Two-electron density-matrix bounds for formaldehyde oxide (H₂COO) with C–H1 at 1.3 Å, (10e, 10o)

The model geometry is planar Cs, with these bond lengths in Å: C–O1 1.26; O1–O2 1.30; C–H1 1.09; C–H2 1.08. Angles: O2–O1–C 121°, H1–C–O1 119°, H2–C–O1 116°. Dihedral: H1–C–O1–O2 0°. From there C–H1 is set to 1.3 Å, the pieces moving rigidly. H is the Coulomb Hamiltonian of 10 electrons in the 10 natural orbitals of a ¹A′ CASSCF/def2-SVP solution, with 7 inner orbitals (6 a′, 1 a″) kept full. This finite model is defined by its integrals in double precision, and its lower bounds say nothing about the continuum.

Orbitals (Cs labels; main atomic weights):
1 (a′): σ(C–O1, C–H2); C 2s 39%, H2 1s 33%
2 (a′): σ(C–O1, C–H2); O1 2p 44%, C 2p 33%
3 (a′): σ(O1–O2); O1 2p 49%, O2 2p 36%
4 (a′): σ(C–H1); C 2p 42%, H1 1s 41%
5 (a″): π(C–O1); O1 2p 61%, C 2p 36%
6 (a″): π*(C–O1); C 2p 59%, O1 2p 30%
7 (a′): σ*(C–H1); H1 1s 47%, C 2s 26%
8 (a′): σ*(O1–O2); O2 2p 51%, O1 2p 19%
9 (a′): σ*(C–O1); C 2p 44%, O1 2p 21%, non-valence 10%
10 (a′): σ*(C–H2); H2 1s 54%, C 2p 30%

The determinant Φ with occupations |2222200000⟩ lies at −188.3683 hartree. E is H's lowest singlet eigenvalue, in millihartree (mEh) from there, and −E will be called the correlation energy. How closely does each positivity condition bound E, and what does it forbid?

Energy bounds are rounded outwards (lower ones down, upper ones up). The gaps and percentages that follow come from the printed numbers, and are rounded down where marked ≥.

⟨H⟩ is linear in the one- and two-electron density matrices (the moments), so its minimum under conditions that every state obeys is a lower bound, here certified in interval arithmetic. The minimizing moments are called the optimum. With annihilators a, occupations n = a†a and their total N, ⟨B†B⟩ ≥ 0 for any linear combination B of monomials aa (D), a†a† (Q) or a†a (G). For aaa (T1) or a†aa (T2), the three-electron terms cancel in ⟨B†B + BB†⟩ ≥ 0. The moments are spin-invariant, and obey the sum rules ⟨X(N − 10)⟩ = ⟨XS_z⟩ = 0 for X = 1 or a†a. So the 10 electrons form 15 singlet and 30 triplet pairs, as do the 10 holes. The 1,526 distinct moments fill blocks of these sizes.
operators | A′ | A″
D, Q, spin 0 | 39 | 16
D, Q, spin 1 | 29 | 16
G, spin 0 | 68 | 32
G, spin 1 | 68 | 32
T1, spin 1/2 | 200 | 130
T1, spin 3/2 | 64 | 56
T2, spin 1/2 | 608 | 392
T2, spin 3/2 | 264 | 186

H couples Φ by V = 186 mEh to a function with occupations |2222020000⟩ that lies Δ = 868 above it, so those two alone reach about Δ/2 − √(V² + Δ²/4) = −38. Full CI (9,996 ¹A′ functions) gives a state Ψ with the leading weights |2222200000⟩ 0.911, |2222020000⟩ 0.025, |2220202000⟩ 0.0096, |2202200200⟩ 0.0080, |2122110010⟩ 0.0041, |0222200002⟩ 0.0032 and occupations 1.982, 1.975, 1.968, 1.963, 1.927, 0.074, 0.037, 0.031, 0.024, 0.019. Ψ proves E ≤ −170.065 and is numerically exact, so a lower bound's gap to that is its own slack. Among cheaper upper bounds, CISD (207 functions) gives −157.7, CISDT (1,091 functions) gives −158.6 and CISDTQ (3,425 functions) gives −169.64.

In the ladder, Pauli caps each spin orbital at one electron. An eigenvalue is the least value of a condition's mean square over B with coefficients of norm 1, and the last column has those below −10⁻⁵ of the next two conditions, at each optimum.
conditions | E ≥ | gap | gap over −E | seconds | eigenvalues
D | −8737 | 8566.935 | 5037% | 1.4 | Q −4.0, G −20
D+Pauli | −6510 | 6339.935 | 3728% | 1.4 | Q −1.0, G −7.2
DQ | −2044 | 1873.935 | 1102% | 1.4 | G −3.9, T1 −0.50
DG | −201.3 | 31.235 | 18% | 1.8 | Q −0.047, T1 −0.046
DQG | −194.8 | 24.735 | 15% | 2.1 | T1 −0.010, T2 −0.017
DQG+T1 | −177.96 | 7.895 | 4.6% | 5.0 | T2 −0.0043
DQG+T2 | −170.866 | 0.801 | 0.47% | 42 | –
DQG+T1+T2 | −170.866 | 0.801 | 0.47% | 40 | –

D alone lets orbital 1 [σ(C–O1, C–H2)] hold 4.21 electrons, and Pauli closes 26% of the D gap.

The D+Pauli optimum violates Q, for example on orbital 4 [σ(C–H1)]. For B = a†₄↑a†₄↓, B†B = (1−n₄↑)(1−n₄↓) = 1 − n₄↑ − n₄↓ + n₄↑n₄↓ has the mean 0.014 in Ψ, but −0.786 in that optimum. In all, Q closes 70% of the D+Pauli gap. Imposing this inequality alone gives E ≥ −6404, or 2.4% of the gain from Q.

The DQ optimum violates G, for example on orbitals 5 [π(C–O1)] and 6 [π*(C–O1)]. For B = a†₅↑a₆↑, B†B = (1−n₅↑)n₆↑ = n₆↑ − n₅↑n₆↑ has the mean 0.035 in Ψ, but −1.350 in that optimum. In all, G closes 99% of the DQ gap. Imposing this inequality alone gives E ≥ −2035, or 0.5% of the gain from G. All of G on these 2 orbitals gives E ≥ −2031, or 0.7% of that gain.

The DG optimum violates Q, for example on orbitals 4 [σ(C–H1)], 5 [π(C–O1)] and 6 [π*(C–O1)]. Take B₁ = a†₆↑a†₆↓, B₂ = a†₅↑a†₅↓ and B₃ = a†₄↑a†₄↓.
rounded mean of | Ψ | DG
B₁†B₁ = (1−n₆↑)(1−n₆↓) = 1 − n₆↑ − n₆↓ + n₆↑n₆↓ | 0.954 | 0.951
B₂†B₂ = (1−n₅↑)(1−n₅↓) = 1 − n₅↑ − n₅↓ + n₅↑n₅↓ | 0.028 | 0.031
B₃†B₃ = (1−n₄↑)(1−n₄↓) = 1 − n₄↑ − n₄↓ + n₄↑n₄↓ | 0.014 | 0.018
B₁†B₂ = a₆↓a₆↑a†₅↑a†₅↓ = a†₅↑a†₅↓a₆↓a₆↑ | −0.160 | −0.170
B₁†B₃ = a₆↓a₆↑a†₄↑a†₄↓ = a†₄↑a†₄↓a₆↓a₆↑ | −0.008 | −0.044
B₂†B₃ = a₅↓a₅↑a†₄↑a†₄↓ = a†₄↑a†₄↓a₅↓a₅↑ | 0.002 | −0.013
For B = B₁ + 4B₂ + 3B₃, the last column gives ⟨B†B⟩ = 0.951 + 16×0.031 + 9×0.018 − 8×0.170 − 6×0.044 − 24×0.013 = −0.327, against 0.248 in Ψ. In all, Q closes 21% of the DG gap. Imposing this 3×3 block alone gains next to nothing. All of Q on these 3 orbitals gains next to nothing.

The DQG optimum violates T1, for example on orbitals 1 [σ(C–O1, C–H2)], 6 [π*(C–O1)] and 10 [σ*(C–H2)]. For B = a₁₀↓a₆↑a₁↑ (braces are anticommutators), {B†, B} = n₁↑n₆↑n₁₀↓ + (1−n₁↑)(1−n₆↑)(1−n₁₀↓) = 1 − n₁↑ − n₆↑ − n₁₀↓ + n₁↑n₆↑ + n₁↑n₁₀↓ + n₆↑n₁₀↓ has the mean 0.0031 in Ψ, but −0.0012 in that optimum. In all, T1 closes 68% of the DQG gap. Imposing this inequality alone gains next to nothing. All of T1 on these 3 orbitals gains next to nothing.

The DQG optimum violates T2, for example on orbitals 1 [σ(C–O1, C–H2)], 5 [π(C–O1)] and 10 [σ*(C–H2)]. For B = a†₅↓a₁₀↑a₁↑, {B†, B} = n₁↑(1−n₅↓)n₁₀↑ + (1−n₁↑)n₅↓(1−n₁₀↑) = n₅↓ − n₁↑n₅↓ + n₁↑n₁₀↑ − n₅↓n₁₀↑ has the mean 0.0022 in Ψ, but −0.0020 in that optimum. In all, T2 closes 97% of the DQG gap. Imposing this inequality alone gains next to nothing. All of T2 on these 3 orbitals gives E ≥ −194.6, or 0.8% of the gain from T2.

T2 closes 90% of the DQG+T1 gap. Its eigenvalue −0.0043 at that optimum belongs to B = 0.34 n₈↑a₃↑ + 0.29 n₈↓a₃↑ − 0.27 n₄↓a₄↑ − 0.22 n₃↓a₃↑ + 0.22 n₇↑a₄↑ + …

The optima's moments, here and above, are uncertified. In this selection, n with no arrow counts both spins, and S is an orbital's spin.
rounded mean of | Ψ | DQG+T1+T2 | DQG+T1 | DQG | DQ
n₁ | 1.982 | 1.982 | 1.980 | 1.973 | 1.000
n₂ | 1.975 | 1.975 | 1.973 | 1.971 | 1.000
n₃ | 1.968 | 1.968 | 1.964 | 1.964 | 1.000
n₄ | 1.963 | 1.963 | 1.960 | 1.959 | 1.000
n₅ | 1.927 | 1.926 | 1.923 | 1.914 | 1.000
n₆ | 0.074 | 0.075 | 0.081 | 0.088 | 1.000
n₇ | 0.037 | 0.038 | 0.040 | 0.041 | 1.000
n₈ | 0.031 | 0.031 | 0.033 | 0.036 | 1.000
n₉ | 0.024 | 0.025 | 0.026 | 0.029 | 1.000
n₁₀ | 0.019 | 0.019 | 0.020 | 0.025 | 1.000
a†₆↑a†₆↓a₅↓a₅↑ | −0.160 | −0.160 | −0.162 | −0.165 | −0.161
a†₇↑a†₇↓a₄↓a₄↑ | −0.100 | −0.100 | −0.106 | −0.115 | −0.066
a†₈↑a†₈↓a₃↓a₃↑ | −0.092 | −0.093 | −0.097 | −0.106 | −0.005
S₅·S₆ | −0.009 | −0.009 | −0.009 | −0.009 | 1.387

So −170.866 ≤ E ≤ −170.065. CISD provably holds at least 157.7/194.8 ≥ 80.9% of the correlation energy by DQG, and 157.7/170.866 ≥ 92.2% by DQG+T1+T2.